Quantum Max Cut on a pair of 7-rings joined by one bond, with weights

On 14 qubits, hᵢⱼ = (1 − SWAPᵢⱼ)/2 projects on a singlet. Bound the top eigenvalue λ of Σ w hᵢⱼ over the 15 edges:
w = 2 on 1–8, 2–3, 6–7, 9–10, 13–14
w = 1 on 1–2, 1–7, 3–4, 4–5, 5–6, 8–9, 8–14, 10–11, 11–12, 12–13

Bounds are rounded outwards (lower ones down, upper ones up). Percentages come from the printed bounds, and the share of λ that the matching achieves is rounded down.

Any state's score bounds λ from below. A maximum cut, {1,3,5,7,9,11,12,14} | {2,4,6,8,10,13}, misses 1–7, 11–12, and scores 18/2 as a product state. Singlets on the matching 1–8, 2–3, 4–5, 6–7, 9–10, 11–12, 13–14 leave 1/4 on the other edges, and score 12 + 8/4 = 14.

From above, a star of d edges has Σh ≤ (d+1)/2, so the positive parts of 2⟨h⟩ − 1 form a fractional matching. Its dual, yᵢ + yⱼ ≥ w with y = 2 on {7,8,10,13} and 1 on {2,3,5,11} (0 elsewhere), gives λ ≤ (20 + 12)/2 = 16.

Squares of Hermitian operators are nonnegative, and expand by h² = h and {hᵢⱼ, hᵢₖ} = (hᵢⱼ + hᵢₖ − hⱼₖ)/2. Images are under the 8 symmetries generated by (9 14)(10 13)(11 12), (2 7)(3 6)(4 5) and (1 8)(2 9)(3 10)(4 11)(5 12)(6 13)(7 14).
  (3 − (h₁,₂ + h₁,₇) − 2h₁,₈)² = 9 − 3.5(h₁,₂ + h₁,₇) − 6h₁,₈ − 0.5h₂,₇ − (h₂,₈ + h₇,₈), weight 47, 2 images
  (5 − 2h₁,₂ − 4h₂,₃)² = 25 − 12h₁,₂ − 20h₂,₃ − 4h₁,₃, weight 10, 4 images
  (8 − 7h₂,₃ − 3h₃,₄)² = 64 − 52.5h₂,₃ − 28.5h₃,₄ − 10.5h₂,₄, weight 7, 4 images
  (5 − 2h₃,₄ − 4h₄,₅)² = 25 − 12h₃,₄ − 20h₄,₅ − 4h₃,₅, weight 7, 4 images
The weighted sum is ≥ 0, with constant 2×47×9 + 4×10×25 + 4×7×64 + 4×7×25 = 4338. Dropping non-edges, each coefficient of −h should reach 284w:
  1–2, 1–7, 8–9, 8–14: 47×3.5 + 10×12 = 284.5
  1–8: 2×47×6 = 564, short by 4
  2–3, 6–7, 9–10, 13–14: 10×20 + 7×52.5 = 567.5, short by 0.5 each
  3–4, 5–6, 10–11, 12–13: 7×28.5 + 7×12 = 283.5, short by 0.5 each
  4–5, 11–12: 2×7×20 = 280, short by 4 each
Since h ≤ 1, λ ≤ (4338 + 16)/284 < 15.3310.

Diagonalization certifies 14.49533 ≤ λ ≤ 14.49534. Measured from the lower end, the stars are 10% off and these squares 5.8%. At level k of a hierarchy, a semidefinite program finds the best sum of squares of degree-k polynomials in Paulis or swaps:
  Pauli level 1 (22 moments): λ ≤ 18.7910, 30% off
  swap level 1 (496 moments, 0.2 s): λ ≤ 14.5798, 0.58% off
  Pauli level 2 (496 moments, 0.6 s): λ ≤ 14.4999, 0.032% off
  swap level 1 plus products of two edges (1198 moments, 1 s): λ ≤ 14.49537, <0.001% off

Uncertified ⟨h⟩ at swap level 1 (in brackets, the top eigenstate), for one edge of each symmetry class: 0.41 (0.36) on 1–2, 0.91 (0.94) on 1–8, 0.94 (0.96) on 2–3, 0.43 (0.40) on 3–4, 0.93 (0.95) on 4–5. The relaxation puts 7.535 on the 21 pairs within {1…7}, where a total spin ≥ 1/2 allows (7 − 1)(7 + 3)/8 = 7.5. That constraint with its symmetry images gives 14.5503, closing 35% of the gap.

Total spin 7 scores 0. For each lower total spin S, the top eigenvalue, and its bound from swap level 1 with ⟨hS²⟩ = S(S+1)⟨h⟩ imposed:
  S = 6, irrep [13,1], dimension 14 − 1 = 13: x/2 ≈ 3.379, where x⁴ − 13x³ + 50x² − 54x + 8 = 0; bound 3.383
  S = 5, irrep [12,2], dimension 91 − 14 = 77: 5.988; bound 6.448
  S = 4, irrep [11,3], dimension 364 − 91 = 273: 8.488; bound 9.286
  S = 3, irrep [10,4], dimension 1001 − 364 = 637: 10.889; bound 11.617
  S = 2, irrep [9,5], dimension 2002 − 1001 = 1001: 12.819; bound 13.237
  S = 1, irrep [8,6], dimension 3003 − 2002 = 1001: 13.689; bound 14.194
  S = 0, irrep [7,7], dimension 3432 − 3003 = 429: 14.495; bound 14.580
Only S = 0 has a bound reaching λ.

By the printed squares alone, the matching achieves 14/15.3310 ≥ 91.3% of λ.